Electrons at fillings 2/9, 4/11 and 2/3 of the n = 2 Landau level, near a stronger dielectric

Spin-polarized electrons on the infinite plane are confined to the n = 2 Landau level, with ν particles per flux quantum. Lengths are in magnetic lengths ℓ, and energies in e²/ℓ. A half-space with 3 times the host's permittivity begins at distance 0.3, which gives each unit charge an image −0.5. The pair potential is v(r) = 1/r − 0.5/√(r² + 0.36), with transform v̂(k) = 2π(1 − 0.5 exp(−0.6k))/k. The level's form factor is F = 1 − x + (1/8)x², with x = k². We bound ε, the least interaction energy per particle less the uniform mean field, in this projected model.

Bounds are rounded outwards: lower ones and their terms down, and upper ones (the trial states' energies) up. Gaps and percentages come from the printed numbers.

The guiding centres Rⱼ have a structure factor s = ⟨|Σⱼ exp(ik·Rⱼ)|²⟩/N ≥ 0, averaged over angles and without the mean density's peak. Write x = k² and [f] = ∫s f exp(−x/2) dx. A particle has on average aₘ = 2ν − 2(−1)ᵐ + [Lₘ] ≥ 0 partners of relative angular momentum m, with Laguerre's Lₘ(x). The statistics make aₘ = 0 for even m. Pairs of holes can't be negative in number either, so aₘ ≥ 8 − 4/ν for odd m. With U = (1 − x + (1/8)x²)² v̂/(4π), ε = ε₀ + [U]/2, where ε₀ = −½∫U exp(−x/2) dx = −0.27872, rounded down. Since s ≥ 0, any W ≤ U has [W] ≤ [U]. A certificate is a W whose moment the constraints bound from below. Interval arithmetic proves each inequality for all x > 0.

Those are the pair constraints. For three-fermion operators O, ⟨O†O + OO†⟩ ≥ 0 gives matrix conditions on the same unknowns. T2 is for a pair with odd m and a hole with angular momentum j about it, up to some m + j. Its diagonal is aₘ/4 + [ψ] ≥ 1, where ψ = 2(i!/(i + l)!) xˡ Lᵢ⁽ˡ⁾(x)² exp(−x/2), i = min(m, j) and l = |m − j|. T1 is for three particles, up to some total angular momentum, and starts with 3a₁ + a₃ ≥ 16 − 16/(3ν).

ν = 2/9. Use T2 for m = 3 and j = 2, with ψ = (2/3)x(3 − 3x + (1/2)x²)² exp(−x/2). The optimum with pair constraints alone violates it, with a₃/4 + [ψ] = 0.922.
W = 0.0741L₀ + 0.0375L₂ + 0.018025L₃ + 0.0607L₄ + 0.009L₅ + 0.0153ψ = 0.199325 − 0.416875x + 0.545775x²/2 − 0.350825x³/6 + 0.1057x⁴/24 − 0.009x⁵/120 + 0.0153ψ ≤ U

x | 0.5 | 1.2 | 2 | 3.9 | 6.6 | 10 | 15
U | 0.1343 | 0.0001 | 0.0695 | 0.2139 | 0.0042 | 1.792 | 24.50
W | 0.0626 | 0.00004 | 0.0649 | 0.2137 | 0.0039 | 1.754 | 24.44

So [W] = 0.30585 − 0.39865ν + 0.0142a₃ + 0.009a₅ + 0.0153(a₃/4 + [ψ] − 1), and ε ≥ −0.27872 + 0.10863 = −0.17009.

ν = 4/11. Use T2 for m = 1 and j = 1, with ψ = 2(1 − x)² exp(−x/2). The optimum with pair constraints alone violates it, with a₁/4 + [ψ] = 0.848.
W = 0.0501L₀ + 0.01105L₁ + 0.031L₂ + 0.0508L₄ + 0.0061L₅ + 0.0442ψ = 0.14905 − 0.30675x + 0.3968x²/2 − 0.2642x³/6 + 0.0813x⁴/24 − 0.0061x⁵/120 + 0.0442ψ ≤ U

x | 0.5 | 1.3 | 2 | 4 | 5.8 | 10 | 14.5
U | 0.1343 | 0.0026 | 0.0695 | 0.2124 | 0.0648 | 1.792 | 20.36
W | 0.0572 | 0.0025 | 0.0620 | 0.2011 | 0.0645 | 1.728 | 20.35

So [W] = 0.2737 − 0.2981ν + 0.0061a₅ + 0.0442(a₁/4 + [ψ] − 1), and ε ≥ −0.27872 + 0.08265 = −0.19607.

ν = 2/3. Use T2 for m = 1 and j = 1, with ψ = 2(1 − x)² exp(−x/2). The optimum with pair constraints alone violates it, with a₁/4 + [ψ] = 0.956.
W = 0.0501L₀ + 0.011125L₁ + 0.031L₂ + 0.0508L₄ + 0.0062L₅ + 0.0445ψ = 0.149225 − 0.307325x + 0.3978x²/2 − 0.2652x³/6 + 0.0818x⁴/24 − 0.0062x⁵/120 + 0.0445ψ ≤ U

x | 0.5 | 1.3 | 2 | 4 | 5.8 | 10 | 14.3
U | 0.1343 | 0.0026 | 0.0695 | 0.2124 | 0.0648 | 1.792 | 18.85
W | 0.0573 | 0.0025 | 0.0622 | 0.2016 | 0.0645 | 1.731 | 18.82

So [W] ≥ 0.08708 + 0.0062(a₅ − 2) + 0.0445(a₁/4 + [ψ] − 1), and ε ≥ −0.27872 + 0.04354 = −0.23518.

Upper bounds come from Hartree–Fock states. Uniform occupation gives νε₀, and each density wave adds its direct energy less its exchange.

State | ν = 2/9 | ν = 4/11 | ν = 2/3
uniform occupation | −0.0619 | −0.1013 | −0.1858
stripes | −0.1421 (period 6.1) | −0.1739 (period 6.2) | −0.2232 (period 6.1)
triangular Wigner crystal | −0.1485 | −0.1600 | −0.2173 (of holes)
triangular crystal of 2-particle bubbles | −0.1512 | −0.1767 | −0.2261 (of holes)
triangular crystal of 3-particle bubbles | −0.1267 | −0.1768 | −0.2243 (of holes)
triangular crystal of 4-particle bubbles | – | −0.1657 | −0.2169 (of holes)

Optimized lower bounds follow, first from the pair constraints up to a given m, and last with one group of them left out.

Constraints | ν = 2/9 | ν = 4/11 | ν = 2/3 | Time
s ≥ 0 alone | −0.2788 | −0.2788 | −0.2788 | –
m ≤ 1 | −0.2788 | −0.2788 | −0.2788 | 0.2 s
m ≤ 3 | −0.2788 | −0.2788 | −0.2788 | 0.2 s
m ≤ 5 | −0.1731 | −0.1997 | −0.2365 | 0.07 s
m ≤ 7 | −0.1682 | −0.1987 | −0.2356 | 0.08 s
m ≤ 11 | −0.1681 | −0.1982 | −0.2354 | 0.09 s
m ≤ 15 | −0.1680 | −0.1981 | −0.2353 | 0.2 s
m ≤ 19 | −0.1680 | −0.1981 | −0.2353 | 0.2 s
pairs and T1 to 15 | −0.1680 | −0.1974 | −0.2353 | 0.2 s
pairs and T2 to 4 | −0.1680 | −0.1948 | −0.2345 | 0.2 s
pairs and T2 to 10 | −0.1670 | −0.1930 | −0.2336 | 0.8 s
pairs and T1 to 15 and T2 to 16 | −0.1665 | −0.1909 | −0.2327 | 1.0 s
m ≤ 19 without the statistics' zeros | −0.1680 | −0.1985 | −0.2356 | –
m ≤ 19 without aₘ ≥ 0 | −0.1867 | −0.2034 | −0.2353 | –
m ≤ 19 without hole pairs | – | – | −0.2393 | –

With gaps relative to the best trial state's gain over uniform occupation:
At ν = 2/9, −0.1665 ≤ ε ≤ −0.1512 (17%); T1 and T2 close 8.9% of the gap that pairs leave.
At ν = 4/11, −0.1909 ≤ ε ≤ −0.1768 (19%); T1 and T2 close 34% of the gap that pairs leave.
At ν = 2/3, −0.2327 ≤ ε ≤ −0.2261 (16%); T1 and T2 close 28% of the gap that pairs leave.

The first amplitudes at the relaxations' optima are uncertified, and 0 means under 0.0005.

m | 1 | 3 | 5 | 7
pseudopotential Vₘ | 0.190 | 0.169 | 0.137 | 0.104
ν = 2/9: aₘ with pair constraints | 0.29 | 0 | 0 | 0
with T1 and T2 | 0.35 | 0 | 0 | 0.92
in the best trial state | 1.00 | 0.01 | 0.12 | 0.41
ν = 4/11: aₘ with pair constraints | 1.43 | 0 | 0 | 2.88
with T1 and T2 | 1.33 | 0.39 | 0.27 | 2.76
in the best trial state | 1.52 | 0.70 | 0.69 | 1.21
ν = 2/3: aₘ with pair constraints | 2.61 | 2.00 | 2.00 | 2.93
with T1 and T2 | 2.60 | 2.11 | 2.04 | 3.35
in the best trial state | 2.52 | 2.19 | 2.54 | 2.81